Bounds from closed walks for the Hubbard model on a chain with four-rings and four sites per cell at n = 1

Spin-½ electrons move on an infinite one-dimensional lattice with sites A, B, C and D in each cell. Each cell's bonds, with the far end's cell offset in brackets, are of four types:
  α: A–D
  β: B–C, C–B(1)
  γ: B–D
  δ: B–D(1), D–B(1)
Coordination numbers are 1 for A, 5 for B, 2 for C, and 4 for D.

  H = −Σ_bonds t T_ij + Σ_sites U d_i,

with T_ij = Σ_σ (c†_iσ c_jσ + h.c.), n_i = n_i↑ + n_i↓ and d_i = n_i↑ n_i↓. Here t = 1 and U = 12. There is n = 1 electron per site, and e is the ground-state energy per site. What do closed walks prove about e and ⟨d⟩?

Bounds are rounded outwards (lower ones down, upper ones up). Gaps come from the printed bounds, as does the percentage after “at least”, which is rounded down.

The Langer–Mattis bound. The lattice is bipartite, with A and B on one side and C and D on the other, so averaging over particle–hole conjugation makes every ⟨n_iσ⟩ = ½. Then b_iσ = (2n_i,−σ − 1)c_iσ has {b, b†} = 1 and ⟨{c, b†}⟩ = 0, so c and b obey Pauli's principle as two orbitals would. Since d = (c†b + b†c)/4 + n_σ/2, H is quadratic in them apart from U/4 per site, and a level ε of the hopping matrix gives the block [[ε, 1.5], [1.5, 0]] for each spin. Filling the negative levels gives
  e ≥ 3 − avg √(ε² + 9),
where avg is the mean over that matrix's spectrum. The Fermi sea in a staggered magnetic field ±Δ has ⟨d_i⟩ = ¼ − m_i², m_i being its staggered shift of ⟨n_i↑⟩. With |U|m² ≥ 2Δm − Δ²/|U|,
  e ≤ 3 + Δ²/12 − avg √(ε² + Δ²).

At wave number k the levels solve ε⁴ − (6 + 6 cos k + 2 cos 2k)ε² + 2 + 2 cos k = 0. Let w count the walks of j steps to each site. Then Σw², averaged over the start, is M_2j = avg ε^2j.
  From A, by j:
    1: 1 on D. Σw² = 1.
    2: 1 on B(−1), A, B, B(1). Σw² = 4.
    3: 4 on D; 2 on C(−1), D(−1), C, D(1); 1 on C(−2), D(−2), C(1), D(2). Σw² = 36.
    4: 12 on B; 10 on B(−1), B(1); 4 on B(−2), A, B(2); 2 on A(−1), A(1); 1 on B(−3), A(−2), A(2), B(3). Σw² = 404.
    5: 36 on D; 28 on D(−1), D(1); 22 on C(−1), C; 16 on D(−2), D(2); 14 on C(−2), C(1); 5 on C(−3), D(−3), C(2), D(3); 1 on C(−4), D(−4), C(3), D(4). Σw² = 4840.
  From B, by j:
    1: 1 on C(−1), D(−1), C, D, D(1). Σw² = 5.
    2: 5 on B; 3 on B(−1), B(1); 1 on B(−2), A(−1), A, A(1), B(2). Σw² = 48.
    3: 12 on D; 10 on D(−1), D(1); 8 on C(−1), C; 4 on C(−2), D(−2), C(1), D(2); 1 on C(−3), D(−3), C(2), D(3). Σw² = 540.
    4: 48 on B; 38 on B(−1), B(1); 20 on B(−2), B(2); 12 on A; 10 on A(−1), A(1); 6 on B(−3), B(3); 4 on A(−2), A(2); 1 on B(−4), A(−3), A(3), B(4). Σw² = 6444.
  From C, by j:
    1: 1 on B, B(1). Σw² = 2.
    2: 2 on C, D, D(1); 1 on C(−1), D(−1), C(1), D(2). Σw² = 16.
    3: 8 on B, B(1); 4 on B(−1), B(2); 2 on A, A(1); 1 on B(−2), A(−1), A(2), B(3). Σw² = 172.
    4: 22 on D, D(1); 16 on C; 14 on D(−1), D(2); 12 on C(−1), C(1); 5 on C(−2), D(−2), C(2), D(3); 1 on C(−3), D(−3), C(3), D(4). Σw² = 2008.
    5: 86 on B, B(1); 58 on B(−1), B(2); 26 on B(−2), B(3); 22 on A, A(1); 14 on A(−1), A(2); 7 on B(−3), B(4); 5 on A(−2), A(3); 1 on B(−4), A(−3), A(4), B(5). Σw² = 24384.
  From D, by j:
    1: 1 on B(−1), A, B, B(1). Σw² = 4.
    2: 4 on D; 2 on C(−1), D(−1), C, D(1); 1 on C(−2), D(−2), C(1), D(2). Σw² = 36.
    3: 12 on B; 10 on B(−1), B(1); 4 on B(−2), A, B(2); 2 on A(−1), A(1); 1 on B(−3), A(−2), A(2), B(3). Σw² = 404.
    4: 36 on D; 28 on D(−1), D(1); 22 on C(−1), C; 16 on D(−2), D(2); 14 on C(−2), C(1); 5 on C(−3), D(−3), C(2), D(3); 1 on C(−4), D(−4), C(3), D(4). Σw² = 4840.
Carried on to j = 6, this gives M_2 = (1 + 5 + 2 + 4)/4 = 3, M_4 = (4 + 48 + 16 + 36)/4 = 26, M_6 = (36 + 540 + 172 + 404)/4 = 288, M_8 = (404 + 6444 + 2008 + 4840)/4 = 3424, M_10 = 42068 and M_12 = 527264.

In x = ε², the square root has negative even derivatives and positive odd ones. So Gauss's quadrature overestimates its mean, and Radau's, with an extra node at x = 0, underestimates it.
  One Gauss node, at M_2: e ≥ 3 − √(3 + 9) ≥ −0.4642.
  One Radau node, at M_4/M_2 = 26/3 with weight M_2²/M_4 = 9/26, and Δ = 5.8: 3 + 841/300 − (17/26) × 5.8 − (9/26)√(26/3 + 33.64) gives e ≤ −0.2404.
More nodes are zeros of the orthogonal polynomials P_(j+1) = εP_j − a_j P_(j−1), with a_j = 3, 17/3, 188/51, 1962/799, 135371/30738, ≈2.9701. Numbers marked ≈ are rounded from exact fractions, which the later steps use. An equation with ≈ has rounded coefficients, and the nodes solve the exact one. Each sum is of weight × square root, and its bound is certified from unrounded values.
  Gauss, to M_6: 17x² − 210x + 188 = 0 at 0.97167 and 11.38127; 0.80515 × 3.15780 + 0.19485 × 4.51456 ≈ 3.42216, so e ≥ −0.4222.
  Radau, to M_8, Δ = 5.8: 47x² − 696x + 1520 = 0 at 2.66268 and 12.14583; 0.43026 × 5.80000 + 0.41336 × 6.02517 + 0.15638 × 6.76652 ≈ 6.04422, so e ≤ −0.2408.
  Gauss, to M_10: 654x³ − 12565x² + 56730x − 31852 = 0 at 0.65259, 5.89075 and 12.66920; 0.71414 × 3.10686 + 0.16046 × 3.85885 + 0.12540 × 4.65502 ≈ 3.42166, so e ≥ −0.4217.
  Radau, to M_12, Δ = 5.8: x³ − 22.183x² + 130.73x − 144.76 ≈ 0 at 1.43349, 7.79584 and 12.95326; 0.28550 × 5.80000 + 0.48987 × 5.92229 + 0.11865 × 6.43707 + 0.10598 × 6.82593 ≈ 6.04422, so e ≤ −0.2408.
Walks of 16, 24 or 32 steps give −0.4217 ≤ e ≤ −0.2408, in <0.1 s. By Radau's rule the lower formula is at most −0.4216.

Anderson's bound instead spreads one cell of H − μN over equivalent terms of an operator h on the sites B0 C0 A1 B1 D1 B2, numbered from 1, and takes its lowest level over all particle numbers. Sites are named by position, so B1 is site B of cell 1. The best weights, at μ = 6, round to
  h = −T_35 − 1.1 T_12 − 0.9 T_24 − T_45 − 1.28 T_15 − 0.72 T_56 + 12 d_3 + 8.07 d_1 + 4.08 d_4 − 0.15 d_6 + 12 d_2 + 12 d_5 − 6 n_3 − 4.03 n_1 − 2.04 n_4 + 0.07 n_6 − 6 n_2 − 6 n_5.
With 0, 1, 2, … electrons the lowest levels are about 0.00, −7.60, −14.32, −19.90, −23.65, −25.666, −25.670, −25.676, −23.66, −19.90, −14.32, −7.61, 0.00. The proved minimum gives e ≥ [−25.6756 + 6 × 4]/4 = −0.4189. A separate certificate, not shown, has less rounded coefficients, and its own minimum over all particle numbers gives −0.4175.
Below, U varies, and the best bounds' gap is relative to |upper bound|.
U | Langer–Mattis | cluster | upper bound | gap
3 | −0.8941 | −1.0084 | −0.7162 | 25%
6 | −0.6581 | −0.7055 | −0.4410 | 49%
12 | −0.4217 | −0.4175 | −0.2408 | 73%
24 | −0.2369 | −0.2201 | −0.1237 | 78%
48 | −0.1232 | −0.1114 | −0.0623 | 79%
The cluster is better at U = 12, 24 and 48. At large U the two formulas tend to −6/|U| and −3/|U|.

At U = 12, a matrix-product state of bond dimension 100 improves the upper bound to −0.2857, so at least 24% of the gap between the two 32-step bounds lies on the upper side. Thus −0.4175 ≤ e ≤ −0.2857. The lower bound comes from the separate certificate for the cluster. Since e is concave in U with slope ⟨d⟩, the chord to U = 24 gives ⟨d⟩ ≥ (−0.2201 + 0.2857)/12 ≥ 0.005, and that to U = 6 gives ⟨d⟩ ≤ (−0.2857 + 0.6581)/6 ≤ 0.063. Uncertified, the lower formula's slope is 0.026, and the best trial state has 0.022.